The valence population of B in BSe from density matrices under an energy cap

BSe has a bond of 1.75 Å, with z pointing from B to Se. Ĥ is the Coulomb Hamiltonian of 9 electrons (30 more are frozen) in 8 orbitals: 8σ² 9σ² 4π⁴ 10σ¹ of Hartree–Fock (ROHF) in cc-pVTZ, and the 3 virtual combinations closest to the STO-3G space. Its rounded integrals define a finite-basis problem, not the continuum one. Energies are in mEh, with totals counted from E(ROHF) = −2424.517 Eh. The spin-averaged Fock levels are 8σ −923 (74% on Se), 9σ −534 (72% on Se), 4π −379 (78% on Se), 10σ −216 (94% on B), 5π 169 (78% on B) and 11σ 533 (52% on B). Percentages are uncertified weights of orbitals on atoms and, below, of vectors in excitations i → a of the ROHF determinant (only the largest are listed).

ψ is the lowest of 616 ²A₁ states (in C₂v), and A is the valence population of B, the number of electrons in its atomic orbitals. Operators are projected on these states. Atomic orbitals are the valence STO-3G functions, projected on the active orbitals and Löwdin-orthogonalized. Enclose ⟨A⟩ in ψ by semidefinite programs over the 352 elements of the spin-averaged one- and two-electron density matrices, given the electron number N, the spin S and an upper bound U on the energy. Only the mean of S² is imposed, which is weaker than working in the state of largest S_z. Bounds are rounded outwards. Widths are taken from the printed bounds; other table entries, intermediate steps and diagnostics use unrounded values.

The one-electron matrix of A has the rounded eigenvalues 0 (×4), 1 (×4). Filling the unrounded ones from either end with 5 up spins and 4 down spins gives A₋ = 1 ≤ A ≤ A₊ = 8. Shell by shell, ROHF gives 2×0.2575 (8σ) + 2×0.2782 (9σ) + 4×0.2189 (4π) + 0.9380 (10σ) ≈ 2.885. Every state has ⟨O†O⟩ ≥ 0 for O ~ aa (D), a†a† (Q) and a†a (G), and ⟨O†O + OO†⟩ ≥ 0 for aaa (T1) and a†aa (T2). For O ~ a†a that keep its spin and spatial symmetry, the eigenstate ψ also obeys 8 Brillouin equations ⟨[Ĥ, O]⟩ = 0 (B) and, being the lowest, stability, ⟨[O†, [Ĥ, O]]⟩ ≥ 0 (St). So ⟨A⟩ lies between the extremes of A over all density matrices that pass these tests and have ⟨Ĥ⟩ ≤ U; no gap is needed. With U = −69.29, from full CI, verified dual solutions give these intervals, whose widths are in units of 0.130, the distance from ROHF's 2.885 to the uncertified true 3.015:
conditions | largest block | seconds | energy ≥ | ⟨A⟩ | width
D and occupations ≤ 2 | 16 | 0.51 | −2875 | [A₋, 6.35] | 41
DQ | 16 | 0.54 | −495 | [2.31, 4.88] | 20
DQG | 24 | 1.4 | −86 | [2.77, 3.33] | 4.3
DQG + B | 24 | 1.2 | −86 | [2.95, 3.17] | 1.7
DQG + T1 + T2 | 160 | 28 | −73.3 | [2.88, 3.17] | 2.2
DQG + T1 + T2 + B | 160 | 26 | −73.3 | [2.980, 3.072] | 0.71

B removes 61% of the DQG width. It cannot raise the energy bound, since the relaxed set is closed under orbital rotations. T1 and T2 take the distance from that bound to U from 16.71 to 4.01, for which a square-root law predicts a width of 0.56×√(4.01/16.71) ≈ 0.27; it is 0.29. Keeping occupations between 0 and 2, DQG + B gives [2.91, 3.19] without D, [2.93, 3.25] without Q and [2.82, 4.67] without G.

On states of this N and S, with the squares O†O sorted by O's spin, the DQG certificates read, with rounded multipliers, A − 2.77 ⪰ 0.00866(U − Ĥ) + squares, whose mean in ψ includes 65% from singlet G, 19% from triplet G and 7.7% from singlet Q; and 3.33 − A ⪰ 0.00865(U − Ĥ) + squares, whose mean in ψ includes 71% from singlet G, 13% from triplet G and 7.7% from singlet Q. DQG's extreme one-electron density matrices (uncertified) differ most in:
element | of A | at the minimum | in ψ | at the maximum
4π–5π | 0.413 | −0.055 | 0.063 | 0.169
8σ–11σ | 0.356 | −0.066 | −0.022 | 0.023
4π (one orbital) | 0.219 | 1.950 | 1.946 | 1.885
5π (one orbital) | 0.781 | 0.052 | 0.060 | 0.101
The minimum has |⟨[Ĥ, O]⟩| = 170 for the rotation of 4π into 5π, and a violated doublet T2 condition, led by a†(10σ) a(9σ) a(5π). The maximum has |⟨[Ĥ, O]⟩| = 190 for the rotation of 4π into 5π, and a violated doublet T2 condition, led by a†(5π) a(5π) a(4π).

Looser caps give these intervals, beside the extremes over genuine states under the same cap:
cap U | all ²A₁ states (uncertified) | DQG | DQG + B | DQG + B + St
none | – | [A₋, A₊] | [1.76, 7.89] | [2.51, 5.56]
0 (ROHF) | [2.45, 3.59] | [2.41, 3.69] | [2.83, 3.35] | [2.84, 3.35]
−63.9 (CISD) | [2.86, 3.18] | [2.72, 3.37] | [2.94, 3.19] | [2.94, 3.19]
−69.29 (full CI) | [3.010, 3.020] | [2.77, 3.33] | [2.95, 3.17] | [2.95, 3.17]

Under the ROHF and CISD caps, DQG + B gives a narrower interval than perfect knowledge of which density matrices belong to states would. With no cap, B and St leave 44% of DQG's interval, and B alone 88%. The ROHF value, 2.8849, is first excluded by DQG + B, and DQG + T1 + T2 + B proves that correlation in this space raises ⟨A⟩ by 0.095 to 0.188.